Two bosons in a row of four wells, in one dimension

Two bosons (ħ = m = 1) move in the continuum on the whole line, in the potential v(x) = −3.5 exp(−(x + 3)²/0.5625) − 4 exp(−(x + 1)²/0.5625) − 3 exp(−(x − 1)²/0.5625) − 3.5 exp(−(x − 3)²/0.5625). They have the softened dipolar repulsion w(r) = 1/(r² + 1)^(3/2). E is the lowest level, and E′ the second level.

Bounds, including those on v, orbital energies and Onsager's cost, are rounded outwards (lower ones down, upper ones up). Tabulated gaps come from the printed numbers.

Cutting the line at ±7 with Neumann conditions can only lower E, and v ≥ −0.001 outside. With one or two particles out there, their repulsion dropped and the rest bounded as below, the energy is at least −2.608 − 0.001 = −2.609 or −2 × 0.001 = −0.002. So a lower bound for |x| < 7 holds on the whole line, up to −2.609.

Inside the cuts, orbitals 1 to 4 have energies of at least −2.608, −2.186, −2.062, −1.657. Dropping w gives E ≥ −2 × 2.608 = −5.216.

Onsager: w is positive definite, so the two particles with countercharges 0.4, 0.8, 0.3 and 0.3 at −3, −1, 1 and 3 have energy ≥ 0, self-terms included. In place of their repulsion, v gains 0.4w(|x + 3|) + 0.8w(|x + 1|) + 0.3w(|x − 1|) + 0.3w(|x − 3|), at a cost of ½(2 + 0.4² + 0.8² + 0.3² + 0.3²)w(0) + 0.65w(2) + 0.36w(4) + 0.12w(6) ≤ 1.554. The new levels inside the cuts give E ≥ −2 × 1.973 − 1.554 = −5.500, worse than dropping w.

A preliminary trial state gives E ≤ −4.8. Bazley's inequality w ≥ P[P(w + c)⁻¹P]⁻¹P − c holds for any projection P and shift c > 0. If P keeps the orbital products with energy under the cutoff −4.8 + c, all others stay at or above −4.8, and a finite matrix gives the bound. For the orbitals (1,1) alone, ⟨w⟩ ≈ 0.561 would become 1/1.0576 − 0.5 ≈ 0.446 at c = 0.5. The cutoff −4.3 keeps (1,1), (1,2), (1,3) and (2,2), where 1/(w + 0.5) ≈ [[1.058, −0.061, 0.214, −0.021], [−0.061, 1.839, −0.119, 0.086], [0.214, −0.119, 1.382, −0.047], [−0.021, 0.086, −0.047, 1.176]]. From unrounded entries and orbital energies, H becomes [[−4.7376, 0.0222, −0.1492, 0.0103], [0.0222, −4.7437, 0.0426, −0.0380], [−0.1492, 0.0426, −4.4182, 0.0240], [0.0103, −0.0380, 0.0240, −4.0161]], which gives −4.817. The best trial state's main configurations in the first eight orbitals have these uncertified weights.
orbitals | energy | in that matrix's lowest state | in the best trial state
(1,1) | −2 × 2.608 = −5.216 | 0.6486 | 0.5205
(1,2) | −2.608 − 2.186 = −4.794 | 0.2238 | 0.3353
(1,3) | −2.608 − 2.062 = −4.670 | 0.1257 | 0.1255
(3,3) | −2 × 2.062 = −4.124 | left out | 0.0077
(1,4) | −2.608 − 1.657 = −4.265 | left out | 0.0049
(2,2) | −2 × 2.186 = −4.372 | 0.0019 | 0.0027
(2,3) | −2.186 − 2.062 = −4.248 | left out | 0.0015
all others | – | under 0.0005 | 0.0019

Rayleigh–Ritz with walls at ±7 gives upper bounds, and gaps are relative to w's effect, 0.413.
c | cutoff | Neumann states | lower | upper | gap | time
0.5 | −4.3 | 4 | −4.817 | −4.789 | 6.8% | 30 ms
2 | −2.8 | 11 | −4.8049 | −4.8005 | 1.1% | 30 ms
5 | 0.2 | 52 | −4.80315 | −4.80257 | 0.14% | 30 ms
10 | 5.2 | 137 | −4.802994 | −4.802929 | 0.016% | 40 ms
30 | 25.2 | 462 | −4.8029794 | −4.8029761 | 0.00080% | 0.23 s
At the fixed cutoff 5.2, c = 0.5 gives −4.803643, c = 5 gives −4.803049, c = 10 gives −4.802994 and c = 11 gives only the omitted states' 5.2 − 11 = −5.8. Altogether −4.8029794 ≤ E ≤ −4.8029761. Even without w, the enclosures of the orbital energies would leave a gap of 1.5×10⁻⁶.

The same method encloses the other states.
state | bound without w (inside the cuts) | main orbitals and weight | lower | upper | minus E
second level | −4.794 | (1,2), 64% | −4.7185753 | −4.7185714 | [0.0844008, 0.0844080]
third level | −4.670 | (1,3), 72% | −4.3522954 | −4.3522892 | [0.4506807, 0.4506902]

Other repulsions give:
w | E | E′ − E
0.1/(r² + 1)^(3/2) | [−5.15982, −5.15981] | [0.37297, 0.37300]
0.25/(r² + 1)^(3/2) | [−5.08137, −5.08136] | [0.30260, 0.30263]
0.5/(r² + 1)^(3/2) | [−4.96387, −4.96386] | [0.19834, 0.19837]
1.5/(r² + 1)^(3/2) | [−4.75870, −4.75869] | [0.14166, 0.14168]